Order of two Bloch levels at X in a face-centred cubic lattice with space group F23

A particle in the infinite continuum has H = −∇² + V, with

V = −2 C₁ − 2 C₂ + 0.2 C₃
C₁ = cos x cos y cos z
C₂ = sin x sin y sin z
C₃ = cos(4x + 2y) + cos(4x − 2y) + cyclic

Lengths are in units of a/2π and energies of (2πħ/a)²/2m, for a cube of side a. Reciprocal vectors G = (h, j, l) have integer entries that are all even or all odd, and |G|² = h² + j² + l².

At Bloch vector k = (1, 0, 0), sector A is odd under (x, y, z) → (−x, −y, z) and (−x, y, −z). Sector B is even under (−x, −y, z) and (−x, y, −z). Bound their lowest levels, E_A and E_B, and Δ = E_B − E_A. “+ cyclic” adds the two images, under x → y → z → x, of all the terms before it in its sum.

Bounds are rounded outwards (lower ones down, upper ones up), and each term in a sum's upper bound is rounded up. Percentages, and bounds on Δ for this V, come from the printed numbers.

Term by term V ≥ −(2×1 + 2×1 + 0.2×6) = −5.2, and subdividing the cell proves V ≥ v = −3.21.

Sector A has symmetrized waves of kinetic energy 1, 2, 5, …, of which nine are needed.

function | kinetic energy t | mean square
f₁ = sin x | 1 | 1/2
f₂ = sin y sin z | 2 | 1/4
f₃ = cos 2x sin y sin z | 6 | 1/8
f₄ = sin 2x cos y cos z | 6 | 1/8
f₅ = sin 3x cos 2y | 13 | 1/4
f₆ = sin x cos 4z | 17 | 1/4
f₇ = sin x cos 4y cos 2z | 21 | 1/8
f₈ = sin 3x cos 4z | 25 | 1/4
f₉ = sin 5x cos 2y | 29 | 1/4

C₁f₁ = (1/2) f₄
C₂f₁ = (1/2) f₂ − (1/2) f₃
C₃f₁ = −f₅ − f₆ + 2 f₇ + f₈ + f₉
Vf₁ = −f₂ + f₃ − f₄ − 0.2 f₅ − 0.2 f₆ + 0.4 f₇ + 0.2 f₈ + 0.2 f₉

So f₁ has energy θ = 1, and squared couplings (after normalization) w₂ = 1²/2 = 0.5, w₃ = 1²/4 = 0.25, w₄ = 1²/4 = 0.25, w₅ = 0.2²/2 = 0.02, w₆ = 0.2²/2 = 0.02, w₇ = 0.4²/4 = 0.04, w₈ = 0.2²/2 = 0.02 and w₉ = 0.2²/2 = 0.02. W = V − v is nonnegative with mean 3.21 in f₁, so Cauchy–Schwarz gives W ≥ |Wf₁⟩⟨Wf₁|/⟨f₁, Wf₁⟩ (Aronszajn). This rank-one term lifts the lowest level of −∇² + v from −2.21 to at least E, for any E between that and the next level, −1.21, at which Σ w/(t + v − E) ≤ 3.21²/(E + 2.21) − 3.21. At E = −1.28 the left side is 0.5/0.07 + 0.5/4.07 + 0.02/11.07 + 0.02/15.07 + 0.04/19.07 + 0.02/23.07 + 0.02/27.07 ≤ 7.143 + 0.123 + 0.002 + 0.002 + 0.003 + 0.001 + 0.001 = 7.275 and the right is at least 7.869, so E_A ≥ −1.28. V averages 0 in f₂, so f₁ + u f₂ has energy (1 − u + u²)/(1 + 0.5 u²), and u = 0.73 gives E_A ≤ 0.64.

Sector B starts at t = 1, 2, 5, …, of which nine are needed.

function | t | mean square
g₁ = cos x | 1 | 1/2
g₂ = cos y cos z | 2 | 1/4
g₃ = cos 2x cos y cos z | 6 | 1/8
g₄ = sin 2x sin y sin z | 6 | 1/8
g₅ = cos 3x cos 2y | 13 | 1/4
g₆ = cos x cos 4z | 17 | 1/4
g₇ = cos x cos 4y cos 2z | 21 | 1/8
g₈ = cos 3x cos 4z | 25 | 1/4
g₉ = cos 5x cos 2y | 29 | 1/4

C₁g₁ = (1/2) g₂ + (1/2) g₃
C₂g₁ = (1/2) g₄
C₃g₁ = g₅ + g₆ + 2 g₇ + g₈ + g₉
Vg₁ = −g₂ − g₃ − g₄ + 0.2 g₅ + 0.2 g₆ + 0.4 g₇ + 0.2 g₈ + 0.2 g₉

Here θ = 1, and w₂ = 1²/2 = 0.5, w₃ = 1²/4 = 0.25, w₄ = 1²/4 = 0.25, w₅ = 0.2²/2 = 0.02, w₆ = 0.2²/2 = 0.02, w₇ = 0.4²/4 = 0.04, w₈ = 0.2²/2 = 0.02 and w₉ = 0.2²/2 = 0.02. Now W has mean 3.21, and E = −1.28 lies between −2.21 and −1.21. The sum is 0.5/0.07 + 0.5/4.07 + 0.02/11.07 + 0.02/15.07 + 0.04/19.07 + 0.02/23.07 + 0.02/27.07 ≤ 7.143 + 0.123 + 0.002 + 0.002 + 0.003 + 0.001 + 0.001 = 7.275, against 3.21²/0.93 − 3.21 ≥ 7.869, so E_B ≥ −1.28. V averages 0 in g₂, so g₁ + u g₂ has energy (1 − u + u²)/(1 + 0.5 u²), and u = 0.73 gives E_B ≤ 0.64.

So far −1.92 ≤ Δ ≤ 1.92, which leaves the order open. Now let P project on a sector's n functions of least kinetic energy, listed above or not. Ritz's upper bound ignores the rest. Schur's lower bound keeps the couplings to them, but lowers V to −3.21 among them. Aronszajn's lowers W = V + 3.21 ≥ 0 to WP(PWP)⁻¹PW, and also bounds the second level, which Temple's inequality needs.

sector | n | Ritz (upper) | Schur | Aronszajn | Temple | (upper − best lower)/splitting | time
A | 1 | 1.00 | −1.43 | −1.28 | no bound | 2.6×10⁴% | 4 ms
A | 4 | 0.61 | 0.42 | 0.43 | 0.20 | 2056% | 5 ms
A | 9 | 0.528 | 0.515 | 0.515 | 0.429 | 149% | 6 ms
A | 21 | 0.5216 | 0.5169 | 0.5169 | 0.4660 | 54% | 9 ms
A | 49 | 0.51757 | 0.51743 | 0.51743 | 0.51511 | 1.6% | 19 ms
A | 113 | 0.51744917 | 0.51744875 | 0.51744876 | 0.51743379 | 0.0047% | 58 ms
A | 214 | 0.51744879 | 0.51744877 | 0.51744877 | 0.51744830 | 0.00023% | 0.2 s
B | 1 | 1.00 | −1.43 | −1.28 | no bound | 2.6×10⁴% | 5 ms
B | 4 | 0.61 | 0.42 | 0.43 | 0.21 | 2056% | 5 ms
B | 9 | 0.5317 | 0.5252 | 0.5252 | 0.4654 | 74% | 6 ms
B | 21 | 0.5298 | 0.5256 | 0.5257 | 0.4797 | 47% | 9 ms
B | 49 | 0.52631 | 0.52619 | 0.52619 | 0.52411 | 1.4% | 20 ms
B | 113 | 0.52620197 | 0.52620170 | 0.52620170 | 0.52619197 | 0.0031% | 56 ms
B | 214 | 0.52620173 | 0.52620171 | 0.52620171 | 0.52620129 | 0.00023% | 0.2 s

Hence 0.00875292 ≤ Δ ≤ 0.00875296, and A is lower. Among all the levels at this k (uncertified), E_A is band 1 and E_B is band 2.

First-order perturbation theory gives Δ = 0, missing the splitting. Second order gives 1 − 0.5/1 − 0.5/5 − 0.02/12 − 0.02/16 − 0.04/20 − 0.02/24 − 0.02/28 ≈ 0.3935 for A, which is provably too low, by about 1416% of |Δ|. For B it gives 1 − 0.5/1 − 0.5/5 − 0.02/12 − 0.02/16 − 0.04/20 − 0.02/24 − 0.02/28 ≈ 0.3935, which is provably too low, by about 1516% of |Δ|.

By Hellmann–Feynman, ⟨C⟩ is a level's slope in that term's amplitude. Every term has mean 0 in f₁ and g₁. The means in the converged states are uncertified, and the last column is proved.

term | mean in state A | in state B | Δ without the term
C₁ | 0.03 | 0.36 | [0.393, 0.394]
C₂ | 0.36 | 0.03 | [−0.383, −0.382]
C₃ | −0.09 | −0.04 | [−0.000001, 0.000001]

Removing C₂ reverses the order.